Density-matrix bounds for HBSi⁻ as the B–Si bond stretches, (7e, 7o)

The model geometry is linear, with these bond lengths in Å: B–Si 1.83; B–H 1.22. From there B–Si is set to r = 1.6, 1.83, 2.2, 2.7, 3.1 and 3.7 Å, the pieces moving rigidly. At each point H is the Coulomb Hamiltonian of 7 electrons in the 7 natural orbitals of a ²B₁ CASSCF/cc-pVDZ solution, with 7 inner orbitals (5 a₁, 1 b₁, 1 b₂) kept full. This finite model is defined by its integrals in double precision, and its lower bounds say nothing about the continuum.

Orbitals at 1.83 Å (C2v labels; main atomic weights):
1 (a₁): σ(B–Si); Si 3s 58%, B 2s 20%
2 (a₁): σ(B–Si); Si 3p 58%, Si 3s 24%
3 (b₂): π(B–Si); Si 3p 54%, B 2p 45%
4 (b₁): π(B–Si); Si 3p 55%, B 2p 44%
5 (b₂): π*(B–Si); B 2p 53%, Si 3p 45%
6 (b₁): π*(B–Si); B 2p 48%, Si 3p 41%, non-valence 11%
7 (a₁): σ*(B–Si); Si 3p 39%, B 2s 31%

E(r) is H's lowest doublet eigenvalue, in millihartree (mEh) from −314.088 hartree. The correlation energy will mean its depth below Φ, the high-spin determinant of these orbitals with most weight in that state. How do the lower bounds hold up along this path, and what do they prove about its shape?

Energy bounds are rounded outwards (lower ones down, upper ones up). The gaps and percentages that follow come from the printed numbers.

⟨H⟩ is linear in the one- and two-electron density matrices (the moments), so its minimum under conditions that every state obeys is a lower bound, here certified in interval arithmetic. The minimizing moments are called the optimum. With annihilators a, occupations n = a†a and their total N, ⟨B†B⟩ ≥ 0 for any linear combination B of monomials aa (D), a†a† (Q) or a†a (G). For aaa (T1) or a†aa (T2), the three-electron terms cancel in ⟨B†B + BB†⟩ ≥ 0. With S_z = S = 1/2, the sum rules are ⟨X(N↑ − 4)⟩ = ⟨X(N↓ − 3)⟩ = ⟨XS₊⟩ = 0 for X = 1 or a†a.

Full CI gives the trial state Ψ (²B₁), which is numerically exact, so the gaps below are the lower bounds' own slack.
r | natural occupations | weight of Φ | correlation energy | E ≤
1.6 Å | 1.98 1.95 1.95 0.99 0.06 0.04 0.02 | 0.94 | 57.4 | −23.225
1.83 Å | 1.98 1.95 1.92 0.99 0.08 0.05 0.03 | 0.92 | 65.0 | −64.835
2.2 Å | 1.98 1.93 1.86 0.97 0.15 0.06 0.05 | 0.87 | 83.3 | −38.222
2.7 Å | 1.99 1.89 1.64 0.98 0.37 0.09 0.05 | 0.73 | 107 | 22.43
3.1 Å | 1.99 1.85 1.41 1.00 0.60 0.13 0.03 | 0.57 | 127 | 53.944
3.7 Å | 1.99 1.77 1.21 1.00 0.79 0.21 0.03 | 0.42 | 161 | 82.768
At 3.1 Å and 3.7 Å, Φ is a poor reference. It may lie well above the Hartree–Fock determinant, which would make the relative gaps there look smaller.

Lower bounds, with each gap as a share of the correlation energy:
r | DQ | DQG | DQG+T1 | DQG+T1+T2
1.6 Å | −363 (592%) | −38.72 (27%) | −29.00 (10%) | −23.694 (0.82%)
1.83 Å | −451 (594%) | −81.55 (26%) | −71.22 (9.8%) | −65.505 (1.0%)
2.2 Å | −560 (626%) | −57.26 (23%) | −46.78 (10%) | −39.710 (1.8%)
2.7 Å | −638 (617%) | 3.17 (18%) | 12.44 (9.3%) | 20.09 (2.2%)
3.1 Å | −672 (572%) | 36.31 (14%) | 44.59 (7.4%) | 52.011 (1.5%)
3.7 Å | −772 (531%) | 63.58 (12%) | 73.53 (5.7%) | 80.908 (1.2%)
mean seconds | 0.09 | 0.2 | 0.3 | 2.2

Next is the DQG optimum, uncertified. An eigenvalue is the least value of a condition's mean square over B with coefficients of norm 1 (– if above −10⁻⁵). At 1.6 Å, 1.83 Å, 2.2 Å and 2.7 Å another doublet is so close that the optimum may resemble a mixture of states.
r | DQG gap | largest difference from Ψ's occupations | T1 eigenvalue | T2 eigenvalue | gap closed by T1
1.6 Å | 15.495 | 0.31 | −0.017 | −0.023 | 63%
1.83 Å | 16.715 | 0.33 | −0.021 | −0.032 | 62%
2.2 Å | 19.038 | 0.31 | −0.035 | −0.038 | 55%
2.7 Å | 19.26 | 0.097 | −0.031 | −0.042 | 48%
3.1 Å | 17.634 | 0.053 | −0.030 | −0.043 | 47%
3.7 Å | 19.188 | 0.071 | −0.043 | −0.071 | 52%

At 1.83 Å, Ψ has the leading weights |2221000⟩ 0.920, |2201200⟩ 0.023, |2210110⟩ 0.013 (digits are occupations of that point's natural orbitals, in order). The DQG optimum violates T2, for example on orbitals 3, 4 [π(B–Si)] and 5, 6 [π*(B–Si)]. Take B₁ = a†₄↑a₃↓a₃↑ and B₂ = a†₆↑a₅↑a₃↓ (braces are anticommutators).
rounded mean of | Ψ | DQG
{B₁†, B₁} = n₃↑n₃↓(1−n₄↑) + (1−n₃↑)(1−n₃↓)n₄↑ = n₄↑ + n₃↑n₃↓ − n₃↑n₄↑ − n₃↓n₄↑ | 0.031 | 0.036
{B₂†, B₂} = n₃↓n₅↑(1−n₆↑) + (1−n₃↓)(1−n₅↑)n₆↑ | 0.017 | 0.001
{B₁†, B₂} = −[n₃↓ + (1−n₃↓)]a†₃↑a†₆↑a₅↑a₄↑ = −a†₃↑a†₆↑a₅↑a₄↑ | −0.019 | −0.029
In the last column the cross term's size exceeds the Cauchy–Schwarz limit √(0.036×0.001) = 0.006. For B = B₁ + B₂, ⟨B†B + BB†⟩ = 0.036 + 0.001 − 2×0.029 = −0.021, against 0.010 in Ψ. Alone, this 2×2 block gives E ≥ −81.41, closing 0.8% of the gap.

That optimum also violates T1, for example on orbitals 3 [π(B–Si)] and 5 [π*(B–Si)]. For B = a₅↑a₃↓a₃↑, {B†, B} = n₃↑n₃↓n₅↑ + (1−n₃↑)(1−n₃↓)(1−n₅↑) = 1 − n₃↑ − n₃↓ − n₅↑ + n₃↑n₃↓ + n₃↑n₅↑ + n₃↓n₅↑ has the mean 0.004 in Ψ, but −0.012 in that optimum. Alone, this inequality gives E ≥ −81.52, closing 0.2% of the gap.

At 2.7 Å, where the DQG gap is largest in mEh, Ψ has the leading weights |2221000⟩ 0.730, |2201200⟩ 0.118, |2211100⟩ 0.053. The DQG optimum violates T1, for example on orbitals 3 [π(B–Si)] and 5 [π*(B–Si)]. For B = a₅↑a₃↓a₃↑, {B†, B} = n₃↑n₃↓n₅↑ + (1−n₃↑)(1−n₃↓)(1−n₅↑) = 1 − n₃↑ − n₃↓ − n₅↑ + n₃↑n₃↓ + n₃↑n₅↑ + n₃↓n₅↑ has the mean 0.004 in Ψ, but −0.011 in that optimum. Alone, this inequality gives E ≥ 3.23, closing 0.3% of the gap.

That optimum also violates T2, for example on orbitals 3 [π(B–Si)], 4 [Si 3pπ] and 5 [π*(B–Si)]. For B = a†₄↓a₅↑a₃↑, {B†, B} = n₃↑(1−n₄↓)n₅↑ + (1−n₃↑)n₄↓(1−n₅↑) = n₄↓ − n₃↑n₄↓ + n₃↑n₅↑ − n₄↓n₅↑ has the mean 0.012 in Ψ, but −0.011 in that optimum. Alone, this inequality gives E ≥ 3.20, closing 0.2% of the gap.

At 3.7 Å, Ψ has the leading weights |2221000⟩ 0.422, |2201200⟩ 0.226, |2211100⟩ 0.185. The DQG optimum violates T2, for example on orbitals 3 [π(B–Si)], 5 [π*(B–Si)] and 6 [σ*(B–Si)]. Take B₁ = a†₆↑a₅↓a₅↑ and B₂ = a†₆↑a₅↓a₃↑.
rounded mean of | Ψ | DQG
{B₁†, B₁} = n₅↑n₅↓(1−n₆↑) + (1−n₅↑)(1−n₅↓)n₆↑ = n₆↑ + n₅↑n₅↓ − n₅↑n₆↑ − n₅↓n₆↑ | 0.268 | 0.211
{B₂†, B₂} = n₃↑n₅↓(1−n₆↑) + (1−n₃↑)(1−n₅↓)n₆↑ | 0.039 | 0.005
{B₁†, B₂} = [n₅↓(1−n₆↑) − (1−n₅↓)n₆↑]a†₅↑a₃↑ = (n₅↓ − n₆↑)a†₅↑a₃↑ | −0.083 | −0.093
In the last column the cross term's size exceeds the Cauchy–Schwarz limit √(0.211×0.005) = 0.032. For B = B₁ + 2B₂, ⟨B†B + BB†⟩ = 0.211 + 4×0.005 − 4×0.093 = −0.141, against 0.092 in Ψ. Alone, this 2×2 block, the better of two tried, gives E ≥ 63.74, closing 0.8% of the gap.

One point's lower bound and another's upper bound enclose E(3.7 Å) − E(1.83 Å), which the trial energies put at 147.603.
conditions | at least | at most | width over that
DQG | 63.58 − (−64.835) = 128.415 | 82.768 − (−81.55) = 164.318 | 24%
DQG+T1 | 73.53 − (−64.835) = 138.365 | 82.768 − (−71.22) = 153.988 | 11%
DQG+T1+T2 | 80.908 − (−64.835) = 145.743 | 82.768 − (−65.505) = 148.273 | 1.7%
DQG proves that 1.83 Å is the lowest of these points in this orbital space, whereas DQ cannot rule out 1.6 Å, 2.2 Å, 2.7 Å, 3.1 Å or 3.7 Å.